He⁺ at 2 bohr from a hard wall, in an electric field of 0.004, m = 2: bounding the electron's mean position along the axis from both sides by a moment bootstrap

An electron moves at distance r from a nucleus of charge 2 fixed at the origin. An electric field of 0.004 is parallel to z. A hard wall confines it to z ≥ −2. E is the lowest level with angular momentum 2 about the z axis. In atomic units
  H = −∇²/2 + V, with V = z/250 − 2/r.
Take it as known from a trial state that E ≤ −0.168102. The trial state's other means are not bounds, however. The task is to bound the electron's mean position along the axis in the exact state, without a basis set.

The configurations are |z| ≤ r with z ≥ −2. The lowest state is unique and has no nodes beyond those that its symmetry forces, so it is χ times a function of r and z, where χ = (x + iy)². As ∇²χ = 0, ∇²(χf) = χΔf, where Δf = ∇²f + 2∇χ·∇f/χ. Then
  |∇r|² = 1, |∇z|² = 1, ∇r·∇z = z/r, Δr = 6/r, Δz = 0.
The quantity to bound is the mean of O = z. In the trial state, which comes from a large variational calculation, this mean is about 1.83 (computed).

Let ψ be the lowest state, ⟨X⟩ the mean of X with weight |ψ|², and g = ∇ ln(ψ/χ). For any function f, ⟨f(H − E)⟩ = 0, which after integrating by parts reads
  ⟨f|g|²/2 + f(V − E) − Δf/4⟩ = 0.
For any vector field Y, integrating by parts gives
  ⟨Y·g + div Y/2⟩ = 0,
where div includes the weight |χ|², so that div(h∇v) = ∇h·∇v + hΔv. Here Y and ∇f must stay bounded near the charges, have no jumps, and grow at most like a power, so that no boundary term is left. The bootstrap keeps a few of these identities, forgets that they come from a wave function, and allows any probability distribution of the configuration and of g that satisfies them. The bound is the most extreme mean of any allowed distribution. An identity that this distribution already satisfies can't improve it alone. One that it violates may not either, if other distributions tie with it. To prove a bound, add the identities with multipliers, so that f and Y become sums. Completing the square in g gives
  ⟨f(V − E) − Δf/4 + div Y/2 − |Y|²/(2f)⟩ ≤ 0, provided that f ≥ 0.
As f ≥ 0, this stays true with E raised to −0.168102. Call the function in these brackets U. Then if O + U ≥ C everywhere, ⟨O⟩ ≥ C, and if O − U ≤ C everywhere, ⟨O⟩ ≤ C. “Proved” means that this was verified rigorously for all configurations by Bernstein subdivision. Proved bounds are rounded outwards. Limits are for ε → 0⁺, and a vanishing probability can still add to a mean that is large there. The distributions are rounded, so they meet even the kept identities only to within about 3% of their terms.

Each round scans a list of 27 simple identities for single additions, taking each f with its matching Y. It also looks for groups, by adding all the identities up to some degree and, if they gain, dropping the least useful in turn. It sets aside additions that gain too little, are numerically doubtful, or would bring more than 6 new identities or 14 in all. Of the rest it keeps the one with the largest estimate of ln(old gap/new gap)/(n + 1), even if another has a better bound. Here n is the number of identities added, and the gap is to the trial state's mean of O. Any other additions shown are picked afterwards, and only if their bounds are worse and don't nearly tie. The tests on the distributions also come afterwards, and play no part in the choice.

First the lower bound. Start with (1) and (2):
  (1) f = 1: ⟨|g|²⟩/2 + ⟨z⟩/250 − 2⟨1/r⟩ − E = 0.
  (2) Y = ∇r: ⟨∇r·g⟩ + 3⟨1/r⟩ = 0.
These alone give nothing beyond the range of O itself (computed).

Round 1. Some of the candidate identities:
  (3) Y = ∇z: ⟨∇z·g⟩ = 0.
  (4) f = z: ⟨z|g|²⟩/2 + ⟨z²⟩/250 − 2⟨z/r⟩ − E⟨z⟩ = 0.
  (5) Y = z∇r: ⟨z∇r·g⟩ + 7⟨z/r⟩/2 = 0.
  (6) f = z³: ⟨z³|g|²⟩/2 − 3⟨z⟩/2 − 2⟨z³/r⟩ + ⟨z⁴⟩/250 − E⟨z³⟩ = 0.
  (7) Y = z³∇r: ⟨z³∇r·g⟩ + 9⟨z³/r⟩/2 = 0.
Adding identities to those kept so far would give (computed):
  (3): no gain (meaning under about 1% of what is left to gain)
  (4) and (5): no gain
  (6) and (7): ⟨O⟩ ≥ −0.9
Keep (6) and (7). Leaving one of them out would give, for example (computed):
  (6) alone: no gain
With f = 12 + 0.94z³ and Y = (8 + 0.42z³)∇r, ⟨O⟩ ≥ −1 is proved.

Round 2. Some of the candidate identities:
  (8) Y = z∇z: ⟨z∇z·g⟩ + 1/2 = 0.
Adding identities to those kept so far would give (computed):
  (8): no gain
  (3): ⟨O⟩ ≥ −0.77
  (4) and (5): ⟨O⟩ ≥ −0.37
Keep (4) and (5). Leaving one of them out would give, for example (computed):
  (4) alone: ⟨O⟩ ≥ −0.82
  (5) alone: no gain
With f = 3 − 3.5z + 0.8z³ and Y = (2 − 2z + 0.36z³)∇r, ⟨O⟩ ≥ −0.5 is proved.
One more round was tried, but did not end in a better proved bound.

Now the upper bound. Start with (1) and (2).
With f = 250 and Y = 167∇r, ⟨O⟩ ≤ 13.8 is proved.
The allowed distribution with the largest ⟨O⟩ is about this one (computed), which no wave function has:
  probability 0.926 at r = 5, z = 0 (at 90° to +z), with g = −0.668∇r
  probability 0.074 at r = 2, z = −2 (at the wall, along −z), with g = −0.668∇r
  probability 14ε at r = 1/ε, z = 1/ε (far away, along +z), with g = −0.668∇r

Round 1. Some of the candidate identities, tested on this distribution with E = −0.168102:
  (4) as above.
    Here the left side tends to +∞.
  (5) as above.
    Here the left side is −9.25 − 0.26 ≈ −9.51.
  (3) as above.
    Here the left side is 0.0494.
  (9) f = z²: ⟨z²|g|²⟩/2 − 1/2 − 2⟨z²/r⟩ + ⟨z³⟩/250 − E⟨z²⟩ = 0.
    Here the left side tends to +∞.
  (10) Y = z²∇r: ⟨z²∇r·g⟩ + 4⟨z²/r⟩ = 0.
    Here the left side tends to −∞.
Adding identities to those kept so far would give (computed):
  (4) and (5): ⟨O⟩ ≤ 3.8
  (3): no gain
  (9) and (10): ⟨O⟩ ≤ 3.0
Keep (9) and (10). Leaving one of them out would give, for example (computed):
  (9) alone: ⟨O⟩ ≤ 7.1
With f = 2.8z² and Y = 1.4z²∇r, ⟨O⟩ ≤ 3.02 is proved.

Round 2. Some of the candidate identities:
  (11) f = r: ⟨r|g|²⟩/2 − 3⟨1/r⟩/2 − 2 + ⟨rz⟩/250 − E⟨r⟩ = 0.
  (12) Y = r∇r: ⟨r∇r·g⟩ + 7/2 = 0.
  (13) Y = r∇z: ⟨r∇z·g⟩ + ⟨z/r⟩/2 = 0.
Adding identities to those kept so far would give (computed):
  (3): ⟨O⟩ ≤ 2.83
  (4), (5), (8), (11), (12) and (13): ⟨O⟩ ≤ 2.10
  (11) and (12): ⟨O⟩ ≤ 2.84
Keep (4), (5), (8), (11), (12) and (13). Leaving one of them out would give, for example (computed):
  (4), (5), (8), (11) and (12) alone: ⟨O⟩ ≤ 2.63
  (4), (5), (8), (11) and (13) alone: ⟨O⟩ ≤ 2.19
With f = 2.9 + 1.86r + 4.2z + 1.62z² and Y = (3.5 + 0.6r + 2.5z + 1.14z²)∇r + (0.8z − 0.86r)∇z, ⟨O⟩ ≤ 2.12 is proved.

Round 3. Some of the candidate identities:
  (14) f = r³: ⟨r³|g|²⟩/2 − 6⟨r⟩ − 2⟨r²⟩ + ⟨r³z⟩/250 − E⟨r³⟩ = 0.
  (15) Y = r³∇r: ⟨r³∇r·g⟩ + 9⟨r²⟩/2 = 0.
  (16) Y = z²∇z: ⟨z²∇z·g⟩ + ⟨z⟩ = 0.
  (17) Y = rz∇r: ⟨rz∇r·g⟩ + 4⟨z⟩ = 0.
  (18) f = r²: ⟨r²|g|²⟩/2 − 7/2 − 2⟨r⟩ + ⟨r²z⟩/250 − E⟨r²⟩ = 0.
  (19) Y = r²∇r: ⟨r²∇r·g⟩ + 4⟨r⟩ = 0.
Adding identities to those kept so far would give (computed):
  (14) and (15): ⟨O⟩ ≤ 2.064
  (3): ⟨O⟩ ≤ 2.083
  (16): ⟨O⟩ ≤ 2.065
  (16), (17), (18) and (19): ⟨O⟩ ≤ 1.940
Keep (16), (17), (18) and (19). Leaving one of them out would give, for example (computed):
  (16), (17) and (18) alone: ⟨O⟩ ≤ 1.968
  (16), (18) and (19) alone: ⟨O⟩ ≤ 1.970
With f = 6.86 − 0.27r + 6.3z + 0.142r² + 1.493z² and Y = (4.48 − 0.3r + 3.6z + 0.08r² + 0.06rz + 0.87z²)∇r + (−0.64r + 0.1z + 0.13z²)∇z, ⟨O⟩ ≤ 1.945 is proved.

Together, −0.5 ≤ ⟨O⟩ ≤ 1.945.